Delsarte–Yudin bounds for 49 axes on ℝP² with the flat-topped repulsion exp(−(r/0.6)⁸)

N = 49 undirected axes in ℝ³ act as classical particles. Two at an angle θ have the distance r = sin θ. The energy E sums exp(−(r/0.6)⁸) over all 1176 pairs, and E₀ is its minimum. Particles may coincide.

Bounds are rounded outwards (lower ones down, upper ones up). Gaps and the slack on the trial come from the printed bounds, and shares of the slack are rounded so that they add up.

Write exp(−(r/0.6)⁸) as f(t), with t = cos²θ. The zonal polynomials of ℝP² are P₁ = (3t − 1)/2, P₂ = (35t² − 30t + 3)/8, P₃ = (231t³ − 315t² + 105t − 5)/16, P₄ = (6435t⁴ − 12012t³ + 6930t² − 1260t + 35)/128, P₅ = (46189t⁵ − 109395t⁴ + 90090t³ − 30030t² + 3465t − 63)/256, … By the addition theorem, each structure factor S_k = 1 + (2/49) Σ_pairs P_k(t) is a sum of squares. For h = Σ c_k P_k,
E = 1200.5 c₀ − 24.5 h(1) + Σ_pairs (f − h) + 24.5 Σ_(k≥1) c_k S_k,
so E₀ ≥ 1200.5 c₀ − 24.5 h(1) if h ≤ f and c₁, c₂, … ≥ 0. Numerically f = 0.181 + 0.655 P₁ + 0.465 P₂ − 0.0553 P₃ − 0.289 P₄ − 0.112 P₅ + 0.107 P₆ + … The negative P₃ term rules out h = f.

Linear programs find h, and interval arithmetic proves h ≤ f. The dual optimum (uncertified) gives a particle w partners at each contact point t, and its first negative S_k shows the least degree worth trying next. Up to degree 1 nothing beats h = 0 noticeably.
degree | t (w) with w ≥ 0.01 | f(t) | lower bound | next S_k ≤ −0.002 (k ≤ 30) | seconds
2 | 0 (20), 0.518 (26.2), 1 (1.8) | <10⁻¹², 0.04, 1 | 69.3 | S₃ = −8.4 | 0.02
3 | 0.037 (21.5), 0.481 (23.1), 1 (3.4) | <10⁻¹², 0.013, 1 | 91.57 | S₆ = −5.3 | 0.04
6 | 0 (12.4), 0.102 (9.3), 0.478 (22.8), 1 (3.5) | <10⁻¹², <10⁻¹², 0.012, 1 | 92.60 | – | 0.05

The best of 300 descents puts the particles on 11 sites, to within r = 0.02: 5 sites holding 5 and 6 sites holding 4. Between sites t runs from 0.002 to 0.532. Its S_k start 0.066, 0.046, 0.17, 12, 4.4, 1.1. Its verified energy gives 92.60 ≤ E₀ ≤ 98.40. Relative to the upper bound, the gap is 30% at degree 2, 6.9% at 3 and 5.9% at 6.

A short certificate is exactly
h = 0.09749 + 0.3851 P₁ + 0.365 P₂ + 0.1417 P₃ + 0.0107 P₆,
with h ≤ f proved on 14 subintervals. It has h(1) = 0.99999 against f(1) = 1, so E₀ ≥ 92.53. Its slack on the trial is 5.87. From unrounded values, the S_k supply 32.7% of that, including S₁ (10.6%), S₂ (7.1%), S₃ (10.3%) and S₆ (4.7%). The table shares out the rest, assigning the trial's pairs to the nearest local minimum of f − h.
t | P₁, P₂, P₃, P₆ | f | h | pairs | share of slack
0 | −0.5, 0.375, −0.313, 0.226 | <10⁻¹² | −0.00005 | 368 | 2.2%
0.102 | −0.347, 0.038, 0.167, −0.139 | <10⁻¹² | −0.00004 | 176 | 9.8%
0.478 | 0.217, −0.418, −0.097, −0.263 | 0.01203 | 0.01195 | 546 | 55.3%
1 | 1, 1, 1, 1 | 1.00000 | 0.99999 | 86 | under 0.1%

The same h gives E₀ ≥ 0.048745N² − 0.499995N for every N.
N | lower | trial's sites × occupancy | upper
47 | 84.17 | 4×5 + 6×4 + 1×3 | 90.10
48 | 88.30 | 4×5 + 7×4 | 94.01
49 | 92.53 | 5×5 + 6×4 | 98.40
50 | 96.86 | 6×5 + 5×4 | 103.04
51 | 101.28 | 8×5 + 2×4 + 1×3 | 108.20

Must particles come close? If all pairs have r ≥ r₀, h ≤ f is only needed there, and degree 30 gives E ≥ 92.76 for r₀ = 0.02, E ≥ 94.70 for r₀ = 0.05 and E ≥ 103.77 for r₀ = 0.1. The last exceeds the upper bound, so every ground state has a pair with r < 0.1.